Weighted Anderson clusters for the spin-½ Heisenberg chain with pendant triangles

Each cell n ∈ ℤ has spins aₙ, bₙ and cₙ of length ½ (ħ = 1), and

H = Σₙ [aₙ·aₙ₊₁ + 0.75 (aₙ·bₙ + aₙ·cₙ + bₙ·cₙ)].

Bound the ground-state energy per cell, e, by sharing each coupling among its copies in a finite cluster, equally and then optimally.

Gaps come from the printed, rounded bounds.

If the translates of K add up to H, then e is at least K's lowest level. All bounds are verified and rounded outwards. On the consecutive sites a₁, b₁, c₁, a₂, b₂ (written a₁…b₂), equal shares give

K = a₁·a₂ + (3/8) (a₁·b₁ + a₂·b₂) + (3/4) (a₁·c₁ + b₁·c₁).

The sectors of K begin at −1.3691 for total spin ½ (5 multiplets), −0.729 for 3/2 (4) and 0.8125 for 5/2 (1). So e ≥ −1.370.

The lowest multiplet has ⟨a₁·b₁⟩ = 0.12 and ⟨a₂·b₂⟩ = −0.20. To first order, moving part of a positive coupling to a copy with a higher mean raises the level. Optimizing and rounding gives

K = a₁·a₂ + 0.75 a₁·b₁ + 0.75 a₁·c₁ + 0.75 b₁·c₁.

The sectors of K begin at −1.3125 for total spin ½, −0.866 for 3/2 and 0.8125 for 5/2. So e ≥ −1.3125. These shares leave b₂ out altogether.

Matrix-product states of bond dimension χ give e ≤ −0.812 (χ = 2), −0.990 (χ = 4), −1.003 (χ = 8) and −1.005 (χ = 16 to 48). For 14 of the 28 clusters tried, picked by their results, the table has the lower bound with equal shares, that level's total spin, and the bound with optimized shares. A gap is the distance to −1.005 as a fraction of |e| ≈ 1.005.

cluster | spins | states | equal shares | total spin | gap | optimized | gap | time
a₁…a₂ | 4 | 16 | −1.3125 | 0 | 31% | −1.3125 | 31% | 0.01 s
c₁…a₃ | 5 | 32 | −1.3125 | ½ | 31% | −1.3125 | 31% | 0.01 s
a₁…c₂ | 6 | 64 | −1.3125 | 0 | 31% | −1.3125 | 31% | 0.02 s
a₁…a₃ | 7 | 128 | −1.0625 | ½ | 5.7% | −1.0625 | 5.7% | 0.03 s
a₁…b₃ | 8 | 256 | −1.218 | 0 | 21% | −1.0625 | 5.7% | 0.06 s
c₁…a₄ | 8 | 256 | −1.0625 | degenerate | 5.7% | −1.0625 | 5.7% | 0.02 s
a₁…c₃ | 9 | 512 | −1.0625 | ½ | 5.7% | −1.0625 | 5.7% | 0.03 s
c₁…c₄ | 10 | 1024 | −1.063 | degenerate | 5.8% | −1.063 | 5.8% | 0.03 s
b₁…c₄ | 11 | 2048 | −1.074 | degenerate | 6.9% | −1.063 | 5.8% | 0.06 s
a₁…c₄ | 12 | 4096 | −1.102 | 0 | 9.7% | −1.063 | 5.8% | 0.1 s
b₁…a₅ | 12 | 4096 | −1.102 | 0 | 9.7% | −1.063 | 5.8% | 0.1 s
c₁…b₅ | 12 | 4096 | −1.142 | degenerate | 14% | −1.063 | 5.8% | 4 s
a₁…a₅ | 13 | 8192 | −1.045 | ½ | 4.0% | −1.030 | 2.5% | 0.3 s
c₁…a₆ | 14 | 16384 | −1.045 | degenerate | 4.0% | −1.030 | 2.5% | 1 s

So −1.030 ≤ e ≤ −1.005. The lower bound comes from the row a₁…a₅, whose shares are listed below. On a₁…b₃ optimizing gains 0.1555. With the rest kept equal, reweighting aₙ·aₙ₊₁ alone recovers 9% of the unrounded gain; aₙ·bₙ, aₙ·cₙ and bₙ·cₙ alone, over 99.9% (separate gains need not add up).

On a₁…a₅, the rounded shares below, listed from left to right, prove e ≥ −1.030. At the optimum, some state of the lowest level gives all copies of a term one mean. The means are uncertified.

term | copies' means at equal shares | new shares | common mean at the optimum | trial state
aₙ·aₙ₊₁ | −0.58, −0.38, −0.38, −0.58 | 0.167, 0.333, 0.333, 0.167 | −0.467 | −0.443
aₙ·bₙ | 0.00, 0.00, 0.00, 0.00 | 0.055, 0.284, 0.29, 0.121 | 0.000 | 0.000
aₙ·cₙ | 0.00, 0.00, 0.00, 0.00 | 0.055, 0.284, 0.29, 0.121 | 0.000 | 0.000
bₙ·cₙ | −0.75, −0.75, −0.75, −0.75 | 0.188, 0.187, 0.187, 0.188 | −0.750 | −0.750

Periodic rings have the uncertified energies per cell −0.8125 for 3 cells (above [−1.030, −1.005]), −1.0625 for 4 (below) and −0.9361 for 5 (above).

With coupling J on aₙ·bₙ, aₙ·cₙ and bₙ·cₙ, the cluster a₁…b₂ has these rounded best shares. The upper bounds use χ ≤ 16.

J | equal-share bound | shares of aₙ·bₙ | e ≥ | e ≤
0.375 | −1.045 | 0.375, 0 | −1.03125 | −0.724
1.125 | −1.727 | 1.125, 0 | −1.59375 | −1.286
1.5 | −2.117 | 1.5, 0 | −1.875 | −1.567
2.25 | −2.964 | 2.25, 0 | −2.4375 | −2.130